A particle in a wavy disc with the harmonics 1 and 3

A hard wall follows (ρ cos t, ρ sin t), with ρ = 1 + 0.4 cos t − 0.1 cos 3t. Bound the lowest eigenvalue λ of the continuum −∇² inside.

Bounds, including those on the sums u and v, are rounded outwards (lower ones down, upper ones up). Percentages come from the printed bounds.

The area is 1.085π, so Faber–Krahn gives λ ≥ 5.330. In polar coordinates, these two sums solve −∇²ψ = k²ψ exactly, for k = 2.3 and 2.37:

u = J₀(2.3r) + J₁(2.3r) cos θ + 0.25 J₂(2.3r) cos 2θ − 0.97 J₃(2.3r) cos 3θ + 1.6 J₄(2.3r) cos 4θ − 3.4 J₅(2.3r) cos 5θ + 3.3 J₆(2.3r) cos 6θ
v = J₀(2.37r) + 1.1 J₁(2.37r) cos θ + 0.3 J₂(2.37r) cos 2θ − 0.98 J₃(2.37r) cos 3θ + 1.6 J₄(2.37r) cos 4θ − 3.3 J₅(2.37r) cos 5θ + 3.2 J₆(2.37r) cos 6θ

Along the part of the wall that symmetry doesn't repeat, with each term rounded to four decimals and left out if that gives zero:

t | r | u on the wall | v on the wall
0° | 1.300 | −0.2566 + 0.3428 + 0.1215 − 0.2981 + 0.2091 − 0.1443 + 0.0369 = 0.0113 | −0.2863 + 0.3391 + 0.1459 − 0.3167 + 0.2288 − 0.1587 + 0.0420 = −0.0059
15° | 1.316 | −0.2687 + 0.3181 + 0.1053 − 0.2151 + 0.1084 − 0.0393 = 0.0087 | −0.2975 + 0.3122 + 0.1262 − 0.2283 + 0.1185 − 0.0432 = −0.0121
30° | 1.346 | −0.2911 + 0.2617 + 0.0608 − 0.1161 + 0.1447 − 0.0445 = 0.0155 | −0.3178 + 0.2524 + 0.0726 − 0.1267 + 0.1589 − 0.0505 = −0.0111
45° | 1.354 | −0.2960 + 0.2091 + 0.2254 − 0.2359 + 0.1207 = 0.0233 | −0.3222 + 0.2008 + 0.2386 − 0.2574 + 0.1326 = −0.0076
60° | 1.300 | −0.2566 + 0.1714 − 0.0607 + 0.2981 − 0.1046 − 0.0721 + 0.0369 = 0.0124 | −0.2863 + 0.1696 − 0.0730 + 0.3167 − 0.1144 − 0.0794 + 0.0420 = −0.0248
75° | 1.174 | −0.1428 + 0.1142 − 0.1017 + 0.1743 + 0.0761 − 0.0901 = 0.0300 | −0.1780 + 0.1182 − 0.1238 + 0.1868 + 0.0837 − 0.0996 = −0.0127
90° | 1.000 | 0.0555 − 0.1035 + 0.0890 − 0.0088 = 0.0322 | 0.0182 − 0.1278 + 0.0986 − 0.0100 = −0.0210
105° | 0.826 | 0.2823 − 0.1504 − 0.0714 − 0.0777 + 0.0226 + 0.0182 = 0.0236 | 0.2487 − 0.1649 − 0.0891 − 0.0847 + 0.0252 + 0.0203 = −0.0445
120° | 0.700 | 0.4497 − 0.2854 − 0.0324 − 0.0715 − 0.0123 + 0.0043 + 0.0011 = 0.0535 | 0.4216 − 0.3163 − 0.0407 − 0.0782 − 0.0137 + 0.0048 + 0.0013 = −0.0212
135° | 0.646 | 0.5192 − 0.3932 − 0.0408 − 0.0182 − 0.0041 = 0.0629 | 0.4939 − 0.4373 − 0.0447 − 0.0204 − 0.0046 = −0.0131
150° | 0.654 | 0.5100 − 0.4836 + 0.0291 − 0.0095 − 0.0054 − 0.0008 = 0.0398 | 0.4843 − 0.5376 + 0.0366 − 0.0106 − 0.0060 − 0.0009 = −0.0342
165° | 0.684 | 0.4702 − 0.5479 + 0.0542 + 0.0476 + 0.0113 + 0.0020 = 0.0374 | 0.4429 − 0.6077 + 0.0682 + 0.0521 + 0.0126 + 0.0022 = −0.0297
180° | 0.700 | 0.4497 − 0.5709 + 0.0649 + 0.0715 + 0.0246 + 0.0086 + 0.0011 = 0.0495 | 0.4216 − 0.6325 + 0.0815 + 0.0782 + 0.0275 + 0.0096 + 0.0013 = −0.0128

A fine grid with a bound on the second derivative proves u ≥ 0.0084 and v ≤ −0.0058 on the whole wall. As v(0) = 1, a nodal domain of v lies inside, so λ ≤ 2.37² = 5.6169. If u were negative somewhere inside, that nodal domain would have the level 2.3², and so by Faber–Krahn an area of at least 1.093π. The area 1.085π is too small. So u is positive, and by Barta λ ≥ 2.3² = 5.29, which falls short of the first bound. Linear programs for the coefficients, which must leave a margin for the gaps in the grid, give:

highest order | lower | upper | gap/upper | time
0 | 3.14 | none found | – | 0.2 s
1 | 4.62 | 6.19 | 25% | 0.5 s
2 | 4.62 | 6.18 | 25% | 0.5 s
4 | 5.23 | 5.73 | 8.7% | 0.7 s
7 | 5.443 | 5.526 | 1.5% | 0.9 s
11 | 5.461 | 5.509 | 0.87% | 1.3 s
17 | 5.471 | 5.498 | 0.49% | 2.0 s

The best lower bound, 5.471, beats Faber–Krahn by 2.6%.